Stretching zero-point energy of 1-bromo-1,1-difluoroethane

Consider the 7 bonds of 1-bromo-1,1-difluoroethane (SMILES CC(F)(F)Br), leaving out all other motion: 1 is C–Br (1.986 Å, a = 1.56 Å⁻¹); 2 is C–C (1.507 Å, a = 1.8 Å⁻¹); 3 and 4 are C–F (1.344 Å, a = 2.12 Å⁻¹); 5 is C–H (1.102 Å, a = 1.92 Å⁻¹); 6 and 7 are C–H (1.097 Å, a = 1.91 Å⁻¹). With Δrᵢ a bond's extension and aᵢ its Morse parameter, let xᵢ = aᵢΔrᵢ ∈ ℝ, pᵢ = −i∂/∂xᵢ and yᵢ = 1 − exp(−xᵢ). Wilson's kinetic matrix and B3LYP/def2-SVP force constants, rounded and without couplings under 0.4%, give symmetric matrices g and f. In cm⁻¹, H = p·gp + y·fy, with

p·gp = 3.94p₁² + 9.1p₂² + 10.3(p₃² + p₄²) + 66.8p₅² + 66.1(p₆² + p₇²) − 2.9p₁p₂ − 2.8(p₁p₃ + p₁p₄) − 3.9(p₂p₃ + p₂p₄) − 3p₂p₅ − 3.3(p₂p₆ + p₂p₇) − 3.8p₃p₄ − 3.4(p₅p₆ + p₅p₇ + p₆p₇),
y·fy = 24000y₁² + 36600y₂² + 34400(y₃² + y₄²) + 36300y₅² + 37700(y₆² + y₇²) + 4000y₁y₂ + 8100(y₁y₃ + y₁y₄) + 5100(y₂y₃ + y₂y₄) + 740y₂y₅ + 9100y₃y₄.

Bound its lowest eigenvalue E. All claims are about this model, not about experiment.

Bounds, including any figure marked "at least", are rounded outwards (lower ones down, upper ones up); within lower bounds, ε and d·η/2 are rounded up, and the bonds' energies down. The percentages below come from the printed numbers.

Uncoupled, each bond would be a Morse oscillator with energy √(gᵢᵢfᵢᵢ) − gᵢᵢ/4, in all 306.521 + 574.839 + 2·592.673 + 1540.490 + 2·1562.072 = 6731.340. Since |2gᵢⱼpᵢpⱼ| ≤ ε(gᵢᵢpᵢ² + gⱼⱼpⱼ²) for ε = |gᵢⱼ|/√(gᵢᵢgⱼⱼ), and likewise for f, paying for the cross terms leaves the shares (0.317, 0.156, 0.393, 0.393, 0.887, 0.88, 0.88) of the gᵢᵢ and (0.65, 0.777, 0.654, 0.654, 0.989, 1, 1) of the fᵢᵢ. So E ≥ 139.27 + 200.57 + 2·300.76 + 1443.67 + 2·1466.31 = 5317.65, and with one quantum in bond 1 the next level is at least 5594.32.

Completing a square with any vector field F(x) gives p·gp ≥ div F − F·g⁻¹F. Take F = N(y − η) for a matrix N with diagonal d, so that div F = Σdᵢ(1 − yᵢ), and put η = f⁻¹d/2. What remains is a quadratic form, and

E ≥ tr N − d·η/2 whenever f − Nᵀg⁻¹N ⪰ 0.

For N = diag(175.5, 306.8, 421.9, 421.9, 1475.1, 1488.1, 1488.1) that matrix has the pivots 13500, 22200, 11200, 9730, 3100, 2520, 6.78, and E ≥ 5777.4 − 47.10. The choice N = √(gf) makes the matrix vanish. Its trace is half the sum of the harmonic frequencies 521.7, 987.8, 1206.9, 1248.1, 3059.8, 3172.4, 3197.5, which before their rounding is at least 6697.13. It has d = (277.13, 556.27, 575.51, 575.51, 1556.62, 1578.05, 1578.05) and η = (0.00300, 0.00629, 0.00666, 0.00666, 0.0214, 0.0209, 0.0209), whose unrounded values give d·η/2 ≤ 55.67.

From above, take the product of exp(−bᵢ(1 − mᵢ)xᵢ + bᵢyᵢ), with b = (78.05, 63.42, 57.79, 57.79, 23.31, 23.88, 23.88) and means ⟨y⟩ = m = (0.00355, 0.00652, 0.00684, 0.00684, 0.0214, 0.0209, 0.0209). Its energy is 3338.43 (kinetic) + 3338.76 (variances) + 56.11 (m·fm). Ritz's method multiplies it by polynomials in y. Each distance below is to the best opposite bound, 6641.46 or 6641.79, relative to the anharmonic correction 55.67.

method | bound | distance | time
N diagonal | ≥ 5730.30 | 1640% | 30 ms
N on bonds that meet (31 entries) | ≥ 6640.2 | 2.9% | 50 ms
N full (49 entries) | ≥ 6641.46 | 0.59% | 30 ms
degree 0 (1 function) | ≤ 6733.3 | 165% | 50 ms
degree 2 (36 functions) | ≤ 6652.1 | 19% | 60 ms
degree 4 (330 functions) | ≤ 6643.1 | 2.9% | 80 ms
degree 6 (1716 functions) | ≤ 6641.95 | 0.88% | 100 ms
degree 8 (6435 functions) | ≤ 6641.79 | 0.59% | 400 ms

Temple's inequality cannot start, since 5594.32 is 1050 below the trial energy. So 6641.46 ≤ E ≤ 6641.79 for 1-bromo-1,1-difluoroethane, and the uncoupled value is too high by at least 89.

Forcing some entries of N to zero, and maximizing its trace again, shows what the 5 kinds of pair with the largest |NᵢⱼNⱼᵢ| are worth; the loss is the fall in the lower bound. Couplings are relative to the geometric mean of the diagonal, and the correlation of the y's is the Ritz state's.

pairs | bonds | in g | in f | correlation | loss
(1,2) | C–Br, C–C | −0.242 | 0.067 | −0.158 | 100
(2,3) (2,4) | C–C, C–F | −0.201 | 0.072 | −0.133 | 140
(2,6) (2,7) | C–C, C–H | −0.067 | 0 | −0.031 | 66
(3,4) | C–F, C–F | −0.184 | 0.132 | −0.151 | 46
(6,7) | C–H, C–H | −0.026 | 0 | −0.013 | 40

For other masses, recalculate the full N, and the Ritz value at degree 8 with b and m adapted to the new g. A deuteron on bond 5 makes g₅₅ = 35.99 and 6233.89 ≤ E ≤ 6234.22. A deuteron on bond 6 makes g₆₆ = 35.61 and 6228.01 ≤ E ≤ 6228.33. In this model deuterium therefore prefers bond 6 (C–H), by at least 5.5 cm⁻¹.

Gaps and ratios use the printed bounds unless stated. Intermediate decimals and uncertified values are each rounded from full precision. The final lower bound is that of the full N, kept to eight decimals.